Order of two Bloch levels at M in a hexagonal lattice with space group P3̄m1

A particle in the infinite continuum has H = −∇² + V, with

V = 0.1 C₁ − 0.1 C₂ + 0.05 C₃
C₁ = cos x + cos y + cos(x − y)
C₂ = cos z
C₃ = cos(x + z) + cos(y − z) + cos(x − y − z)

The coordinates are the phases bᵢ·r of the cell's reciprocal basis, so ∇² = ∂x² + ∂x∂y + ∂y² + 1.5∂z², with energies in units of ħ²b₁²/2m. Reciprocal vectors G = (h, j, l) have integer entries, and |G|² = h² + hj + j² + 1.5l².

At Bloch vector k = (1/2, 0, 0), sector A is even under (x, y, z) → (−x, −x + y, −z) and (x, x − y, z). Sector B is even under (x, x − y, z), and odd under (−x, −x + y, −z). Bound their lowest levels, E_A and E_B, and Δ = E_B − E_A.

Bounds are rounded outwards (lower ones down, upper ones up). Percentages and bounds on Δ come from the printed numbers.

Term by term V ≥ −(0.1×3 + 0.1×1 + 0.05×3) = −0.55, and subdividing the cell proves V ≥ v = −0.368.

Sector A has symmetrized waves of kinetic energy 0.25, 0.75, 1.75, …, of which twelve are needed.

function | kinetic energy t | mean square
f₁ = cos(x/2) | 0.25 | 1/2
f₂ = cos(x/2 − y) | 0.75 | 1/2
f₃ = cos(3x/2 − y) + cos(x/2 + y) | 1.75 | 1
f₄ = cos(x/2 + z) | 1.75 | 1/2
f₅ = cos(x/2 − z) | 1.75 | 1/2
f₆ = cos(3x/2) | 2.25 | 1/2
f₇ = cos(x/2 − y) cos z | 2.25 | 1/4
f₈ = cos(3x/2 − y + z) + cos(x/2 + y + z) | 3.25 | 1
f₉ = cos(3x/2 − y − z) + cos(x/2 + y − z) | 3.25 | 1
f₁₀ = cos(3x/2 − 2y) + cos(x/2 − 2y) | 3.25 | 1
f₁₁ = cos(3x/2 + z) | 3.75 | 1/2
f₁₂ = cos(3x/2 − 2y − z) + cos(x/2 − 2y + z) | 4.75 | 1

C₁f₁ = (1/2) f₁ + f₂ + (1/2) f₃ + (1/2) f₆
C₂f₁ = (1/2) f₄ + (1/2) f₅
C₃f₁ = (1/2) f₄ + f₇ + (1/2) f₉ + (1/2) f₁₁
Vf₁ = 0.05 f₁ + 0.1 f₂ + 0.05 f₃ − 0.025 f₄ − 0.05 f₅ + 0.05 f₆ + 0.05 f₇ + 0.025 f₉ + 0.025 f₁₁
C₁f₂ = f₁ + (1/2) f₃ + (1/2) f₁₀
C₂f₂ = f₇
C₃f₂ = f₅ + (1/2) f₈ + (1/2) f₁₂
Vf₂ = 0.1 f₁ + 0.05 f₃ + 0.05 f₅ − 0.1 f₇ + 0.025 f₈ + 0.05 f₁₀ + 0.025 f₁₂

So f₁ has energy θ = 0.25 + 0.05 = 0.3, and squared couplings (after normalization) w₂ = 0.1² = 0.01, w₃ = 0.05²×2 = 0.005, w₄ = 0.025² = 0.000625, w₅ = 0.05² = 0.0025, w₆ = 0.05² = 0.0025, w₇ = 0.05²/2 = 0.00125, w₉ = 0.025²×2 = 0.00125 and w₁₁ = 0.025² = 0.000625. Orthogonal to f₁ and f₂, H ≥ t + v ≥ 1.75 − 0.368 = 1.382. So E = 0.2686 is a lower bound if the Schur complement of H − E on f₁ and f₂ is nonnegative. Each other function lowers that by at most the product of its couplings over t + v − E, which leaves 1/2 × [[a, b], [b, c]], with
a = 0.0314 − 0.008125/1.1134 − 0.00375/1.6134 − 0.00125/2.6134 − 0.000625/3.1134 ≥ 0.02109
c = 0.4814 − 0.0075/1.1134 − 0.005/1.6134 − 0.00625/2.6134 − 0.00125/4.1134 ≥ 0.46886
|b| = |0.1 − 0.0025/1.1134 + 0.0025/1.6134| ≤ 0.09931
As a > 0 and ac ≥ b², E_A ≥ 0.2686. From above, f₁ + u f₂ has energy (0.3 + 0.2 u + 0.75 u²)/(1 + u²), and u = −0.21 gives E_A ≤ 0.2788.

Sector B starts at t = 0.25, 1.75, 1.75, …, of which twelve are needed.

function | t | mean square
g₁ = sin(x/2) | 0.25 | 1/2
g₂ = sin(3x/2 − y) + sin(x/2 + y) | 1.75 | 1
g₃ = sin(x/2 + z) | 1.75 | 1/2
g₄ = sin(x/2 − z) | 1.75 | 1/2
g₅ = sin(3x/2) | 2.25 | 1/2
g₆ = cos(x/2 − y) sin z | 2.25 | 1/4
g₇ = sin(3x/2 − y + z) + sin(x/2 + y + z) | 3.25 | 1
g₈ = sin(3x/2 − y − z) + sin(x/2 + y − z) | 3.25 | 1
g₉ = sin(3x/2 + z) | 3.75 | 1/2
g₁₀ = sin(x/2 + 2z) | 6.25 | 1/2
g₁₁ = cos(x/2 − y) sin 2z | 6.75 | 1/4
g₁₂ = sin(3x/2 + 2z) | 8.25 | 1/2

C₁g₁ = −(1/2) g₁ + (1/2) g₂ + (1/2) g₅
C₂g₁ = (1/2) g₃ + (1/2) g₄
C₃g₁ = −(1/2) g₃ + g₆ + (1/2) g₈ + (1/2) g₉
Vg₁ = −0.05 g₁ + 0.05 g₂ − 0.075 g₃ − 0.05 g₄ + 0.05 g₅ + 0.05 g₆ + 0.025 g₈ + 0.025 g₉
C₁g₃ = −(1/2) g₄ + g₆ + (1/2) g₇ + (1/2) g₉
C₂g₃ = (1/2) g₁ + (1/2) g₁₀
C₃g₃ = −(1/2) g₁ + (1/2) g₂ + g₁₁ + (1/2) g₁₂
Vg₃ = −0.075 g₁ + 0.025 g₂ − 0.05 g₄ + 0.1 g₆ + 0.05 g₇ + 0.05 g₉ − 0.05 g₁₀ + 0.05 g₁₁ + 0.025 g₁₂

Here θ = 0.25 − 0.05 = 0.2, and w₂ = 0.05²×2 = 0.005, w₃ = 0.075² = 0.005625, w₄ = 0.05² = 0.0025, w₅ = 0.05² = 0.0025, w₆ = 0.05²/2 = 0.00125, w₈ = 0.025²×2 = 0.00125 and w₉ = 0.025² = 0.000625. Keeping g₁ and g₃, with E = 0.1866 below 1.75 − 0.368:
a = 0.0134 − 0.0075/1.1954 − 0.00375/1.6954 − 0.00125/2.6954 − 0.000625/3.1954 ≥ 0.00425
c = 1.5634 − 0.00375/1.1954 − 0.005/1.6954 − 0.005/2.6954 − 0.0025/3.1954 − 0.0025/5.6954 − 0.00125/6.1954 − 0.000625/7.6954 ≥ 1.55395
|b| = |−0.075 − 0.005/1.1954 − 0.0025/1.6954 − 0.00125/3.1954| ≤ 0.08105
As a > 0 and ac ≥ b², E_B ≥ 0.1866. From above, g₁ + u g₃ has energy (0.2 − 0.15 u + 1.75 u²)/(1 + u²), and u = 0.048 gives E_B ≤ 0.1964.

So far −0.0922 ≤ Δ ≤ −0.0722, which already puts B lower. Now let P project on a sector's n functions of least kinetic energy, listed above or not. Ritz's upper bound ignores the rest. Schur's lower bound keeps the couplings to them, but lowers V to −0.368 among them. Aronszajn's lowers W = V + 0.368 ≥ 0 to WP(PWP)⁻¹PW, and also bounds the second level, which Temple's inequality needs.

sector | n | Ritz (upper) | Schur | Aronszajn | Temple | (upper − best lower)/splitting | time
A | 1 | 0.300 | 0.225 | 0.234 | 0.151 | 81% | 5 ms
A | 5 | 0.2740 | 0.2699 | 0.2701 | 0.2585 | 4.8% | 6 ms
A | 12 | 0.270690 | 0.270657 | 0.270657 | 0.270394 | 0.040% | 4 ms
A | 30 | 0.27065988 | 0.27065964 | 0.27065964 | 0.27065607 | 0.00029% | 7 ms
B | 1 | 0.200 | 0.186 | 0.186 | 0.184 | 17% | 3 ms
B | 4 | 0.1913 | 0.1882 | 0.1882 | 0.1871 | 3.8% | 3 ms
B | 9 | 0.18893 | 0.18865 | 0.18866 | 0.18834 | 0.33% | 3 ms
B | 20 | 0.1886884 | 0.1886850 | 0.1886851 | 0.1886740 | 0.0040% | 5 ms
B | 46 | 0.18868525 | 0.18868524 | 0.18868524 | 0.18868521 | 1.2×10⁻⁵% | 7 ms

Hence −0.08197464 ≤ Δ ≤ −0.08197439, and B is lower. Among all the levels at this k (uncertified), E_A is band 2 and E_B is band 1.

First-order perturbation theory gives Δ = −0.1. Second order gives 0.3 − 0.01/0.5 − 0.008125/1.5 − 0.00375/2 − 0.00125/3 − 0.000625/3.5 ≈ 0.272113 for A, which is provably too high, by about 1.8% of |Δ|. For B it gives 0.2 − 0.013125/1.5 − 0.00375/2 − 0.00125/3 − 0.000625/3.5 ≈ 0.188780, which is provably too high, by about 0.12% of |Δ|.

Against E_A ≈ 0.27065966 (from a more precise calculation), at n = 12 the Ritz value, 0.27068976, is 0.00003010 too high and the Schur bound, 0.27065701, is 0.00000265 too low. The omitted part of the state has mean kinetic energy 5.0 and mean potential 0.01 (uncertified), where the bound assumes −0.368. Giving every omitted function the least of their kinetic energies, 4.75, makes the Schur bound 0.27065472, which multiplies its error by 1.9. Using the floor −0.55 instead makes the Schur bound 0.27065556, which multiplies its error by 1.5.